Ising model on the flattened diamond lattice, with J₁, J₂, J₄ and J₅

The infinite flattened diamond lattice has sites (0,0,0), (1,1,1), repeated with periods (0,0,4), (2,0,2) and (0,2,2), with metric R² = 7x² + 7y² + z². Each site has a spin σ = ±1, and H = Σ J σᵢσⱼ, counting each pair once, with couplings labelled by symmetry class.

class | R² | example | pairs per site
1 | 15 | (0,0,0) to (1,1,1) | 2
2 | 16 | (0,0,0) to (0,0,4) | 1
4 | 32 | (0,0,0) to (2,0,2) | 4
5 | 39 | (0,0,0) to (1,1,5) | 2

Bound the ground-state energy per site, E₀, for (J₁, J₂, J₄, J₅) = (−5, 2, −1, 3), (5, 5, −2, −2), (1, 1, 1, 1) and (−12, 11, 10, −2).

With spatial averages C = ⟨σᵢσⱼ⟩, the energy per site is E = 2J₁C₁ + J₂C₂ + 4J₄C₄ + 2J₅C₅. An inequality that holds in every state of a small cluster can be averaged over all the cluster's symmetry images. That makes it a linear constraint on these moments in any configuration, periodic or not. Below, a, b, c, … are the values on a cluster's sites, in order, and brackets give the classes of their pairs. Each step adds a constraint that the last optimum violates, and minimizes E again. The steps were picked from a wider search, with the final certificate known.

For (−5, 2, −1, 3), E = −10C₁ + 2C₂ − 4C₄ + 6C₅. Term by term, E ≥ −22 at the moments (C₁, C₂, C₄, C₅) = (1, −1, 1, −1).
On the triangle a (0,0,0), b (2,0,2), c (0,0,4) [ac in class 2; ab, bc in 4], ⟨(a−b+c)²⟩ = 3 + 2C₂ − 4C₄ ≥ 1, as the sum is odd, so L₁ = 1 + C₂ − 2C₄ ≥ 0. It was −2 at the last optimum; now linear programming gives E ≥ −18 at (1, −1, 0, −1).
On the triangle a (0,0,0), b (1,1,1), c (2,0,2) [ab, bc in 1; ac in 4], (a−b+c)² ≥ 1 gives L₂ = 1 − 2C₁ + C₄ ≥ 0. It was −1, but (1, 1, 1, −1) still reaches −18.
On (0,0,−4), (0,0,0), (1,1,1) [bc in 1; ab in 2; ac in 5], (a−b+c)² ≥ 1 gives L₃ = 1 − C₁ − C₂ + C₅ ≥ 0. It was −2; now E ≥ −14 at (3/5, −3/5, 1/5, −1).
The certificate is E + 14 = 4L₁ + 4L₂ + 2L₃ + 4(1 + C₅), in which no term is negative. From above, a search of periodic cells suggests σ = −1 only where z ≡ 0, 1, 2, 3, 4 mod 10 (10-site cell). Per cell 4 of 20, 8 of 10, 16 of 40 and 20 of 20 pairs are antiparallel, which matches the optimum, so E₀ = −14.
Relative to the ordering energy (a uniformly random configuration’s energy minus this one’s), 14, the gap went 57%, 29%, 29%, 0, and dropping one constraint reopens it to 57% (L₁), 29% (L₂) or 29% (L₃). For general couplings the multipliers are (J₂ − 2J₁ − 8J₄)/5 on L₁, (2J₂ + 4J₄ − 4J₁)/5 on L₂, (−2J₁ − 4J₂ − 8J₄)/5 on L₃ and (2J₁ + 4J₂ + 8J₄ + 10J₅)/5 on (1 + C₅). Varying J₅ alone, the proof holds for J₅ ≥ 1. Below 1 the structure is beaten by σ = +1 everywhere, with moments (1, 1, 1, 1).

For (5, 5, −2, −2), E = 10C₁ + 5C₂ − 8C₄ − 4C₅. With L₁ to L₃, E ≥ −19 at (−1, −1, 0, 1).
On the sites of L₂, (a+b+c)² ≥ 1 gives L₄ = 1 + 2C₁ + C₄ ≥ 0. It was −1; now E ≥ −17 at (−1, 1, 1, 1).
On the sites of L₃, (b+c−a)² ≥ 1 gives L₅ = 1 + C₁ − C₂ − C₅ ≥ 0. It was −2; now E ≥ −73/5 at (−3/5, −3/5, 1/5, 1).
The certificate is E + 73/5 = (31/5)L₁ + (22/5)L₄ + (6/5)L₅ + (14/5)(1 − C₅). Take σ = +1 only where z ≡ 0, 2 mod 5 (10-site cell). Per cell 16 of 20, 8 of 10, 16 of 40 and 0 of 20 pairs are antiparallel, which matches the optimum, so E₀ = −73/5.
Relative to the ordering energy, 73/5, the gap went 30%, 16%, 0, and dropping one constraint reopens it to 85% (L₁), 30% (L₄) or 16% (L₅). As C₂ = −3/5 + (1/5)L₁ + (2/5)L₄ − (4/5)L₅ + (4/5)(1 − C₅), any configuration within ε of E₀ has −3/5 − (2/3)ε ≤ C₂ ≤ −3/5 + (2/7)ε.

For (1, 1, 1, 1), E = 2C₁ + C₂ + 4C₄ + 2C₅. With L₁ to L₅, E ≥ −7 at (0, −1, −1, −1).
On the sites of L₁, (a+b+c)² ≥ 1 gives L₆ = 1 + C₂ + 2C₄ ≥ 0. It was −2; now E ≥ −23/5 at (−1/5, 1/5, −3/5, −1).
The certificate is E + 23/5 = (2/5)L₃ + (6/5)L₄ + (7/5)L₆ + (8/5)(1 + C₅). Take σ = −1 only where z ≡ 0, 1, 3, 4, 7 mod 10 (10-site cell). Per cell 12 of 20, 4 of 10, 32 of 40 and 20 of 20 pairs are antiparallel, which matches the optimum, so E₀ = −23/5.
Relative to the ordering energy, 23/5, the gap went 52%, 0, and dropping one constraint reopens it to 8.7% (L₃), 52% (L₄) or 52% (L₆). The simpler choice of σ = −1 only where z ≡ 0, 3 mod 4 (4-site cell) has moments (0, 1, −1, 0), so the certificate's nonzero term is 1 + C₅ = 1, and it lies (8/5)·1 = 8/5 above the lower bound.

For (−12, 11, 10, −2), E = −24C₁ + 11C₂ + 40C₄ − 4C₅. With L₁ to L₆, E ≥ −153/5 at (1/5, 1/5, −3/5, 1).
The certificate is E + 153/5 = (66/5)L₂ + (12/5)L₅ + (67/5)L₆ + (8/5)(1 − C₅). Take σ = −1 only where z ≡ 0, 1 mod 5 (10-site cell). Per cell 8 of 20, 4 of 10, 32 of 40 and 0 of 20 pairs are antiparallel, which matches the optimum, so E₀ = −153/5.
Relative to the ordering energy, 153/5, dropping one constraint reopens the gap to 86% (L₂), 7.8% (L₅) or 80% (L₆). For general couplings the multipliers are (4J₄ − 4J₁ − 2J₂)/5 on L₂, (2J₁ − 4J₂ + 8J₄)/5 on L₅, (2J₁ + J₂ + 8J₄)/5 on L₆ and (4J₂ − 2J₁ − 8J₄ − 10J₅)/5 on (1 − C₅). Varying J₂ alone, the proof holds for 9 ≤ J₂ ≤ 14. Below 9 the structure is beaten by σ = −1 only where z ≡ 0, 3 mod 4 (4-site cell), with moments (0, 1, −1, 0).

The searches whose results were kept took 0.6 s.